Replacing an exponential by a rational function for an exponential well in three dimensions

(a) A particle in three dimensions has H = −∇² + V with V = 2/r − 40e^(−r) (ħ²/2m = 1). E₀ is its lowest energy. Enclose E₀ using only rational arithmetic for the lower bound.
(b) As in (a), with V = 2/r − 150e^(−r).

Bounds are rounded outwards (lower ones down, upper ones up). Gaps and percentages come from the rounded numbers as printed.

(a) The ground state has no node, so work among radial states. Here ∇²ψ = ψ″ + 2ψ′/r, with weight r².

For real W(r), integrating ‖ψ′ + Wψ‖² by parts gives H = A†A + U, with A = d/dr + W and U = V + div W − W², where div W = W′ + 2W/r (it is enough to treat ψ that vanish near r = 0). As A†A ≥ 0, E₀ ≥ inf U, and a number lies under U if the difference can be written with no negative term. Cutting the series of e^r makes the well deeper, so V may be replaced by a rational function under it.

With V ≥ 2/r − 40/(1 + r) and W = 4r/(r + 1),
  div W − W² = −4(4r² − 2r − 3)/(r + 1)²
  r(r + 1)²(U + 88/5) = 8r³/5 + 26r²/5 − 32r/5 + 2 = (r − 1/2)²(8r/5 + 34/5) + 3/10 ≥ 0
so E₀ ≥ −88/5 = −17.6.

With V ≥ 2/r − 40/(1 + r + r²/2) and W = 5(8r − 1)/(3(r² + 2r + 2)),
  div W − W² = −5(296r³ − 176r² − 133r + 12)/(9r(r² + 2r + 2)²)
  r(r² + 2r + 2)²(U + 43/3) = 43r⁵/3 + 178r⁴/3 − 1096r³/9 + 616r²/9 − 115r/9 + 4/3 = (r − 2/3)²[(2809/44)(r − 88/477)² + 43r³/3 + 5783r²/396] + 143r/243 + 268/729 ≥ 0
so E₀ ≥ −43/3 > −14.34.

Upper bound. With the true V, ψ = e^(−ar) has ⟨H⟩ = a² + 2a − 40(2a/(2a + 1))³, least near a = 2.03. For a = 2, E₀ ≤ 4 + 4 − 40(4/5)³ = −312/25 = −12.48.

So −14.34 ≤ E₀ ≤ −12.48, a gap of 43% of the kinetic energy (4.31). Numerically (uncertified) E₀ ≈ −13.267. On the same scale the lower bounds −17.60 and −14.34 miss it by 101% and 25%, and the upper by 18%.

(b) With V ≥ 2/r − 150/(1 + r) and W = (9r + 1)/(r + 1),
  div W − W² = −(81r³ − 27r − 2)/(r(r + 1)²)
  r(r + 1)²(U + 373/4) = 49r³/4 + 77r²/2 − 103r/4 + 4 = (r − 1/3)²(49r/4 + 59/3) + 27(r − 7/27)² ≥ 0
so E₀ ≥ −373/4 > −93.3.

With V ≥ 2/r − 150/(1 + r + r²/2) and W = (63r − 2)/(2(r² + 2r + 2)),
  div W − W² = −(3843r³ − 756r² − 744r + 16)/(4r(r² + 2r + 2)²)
  r(r² + 2r + 2)²(U + 853/10) = 853r⁵/10 + 1716r⁴/5 − 11407r³/20 + 1437r²/5 − 284r/5 + 4 = (r − 1/2)²[(10404/25)(r − 10/51)² + 853r³/10 + 617r²/50] + r³/40 + 43r²/40 ≥ 0
so E₀ ≥ −853/10 = −85.3.

Upper bound. With the true V, ψ = e^(−ar) has ⟨H⟩ = a² + 2a − 150(2a/(2a + 1))³, least near a = 3.78. For a = 4, E₀ ≤ 16 + 8 − 150(8/9)³ = −19768/243 < −81.3.

So −85.3 ≤ E₀ ≤ −81.3, a gap of 28% of the kinetic energy (14.3). Numerically (uncertified) E₀ ≈ −84.16. On the same scale the lower bounds −93.3 and −85.3 miss it by 64% and 8.0%, and the upper by 20%.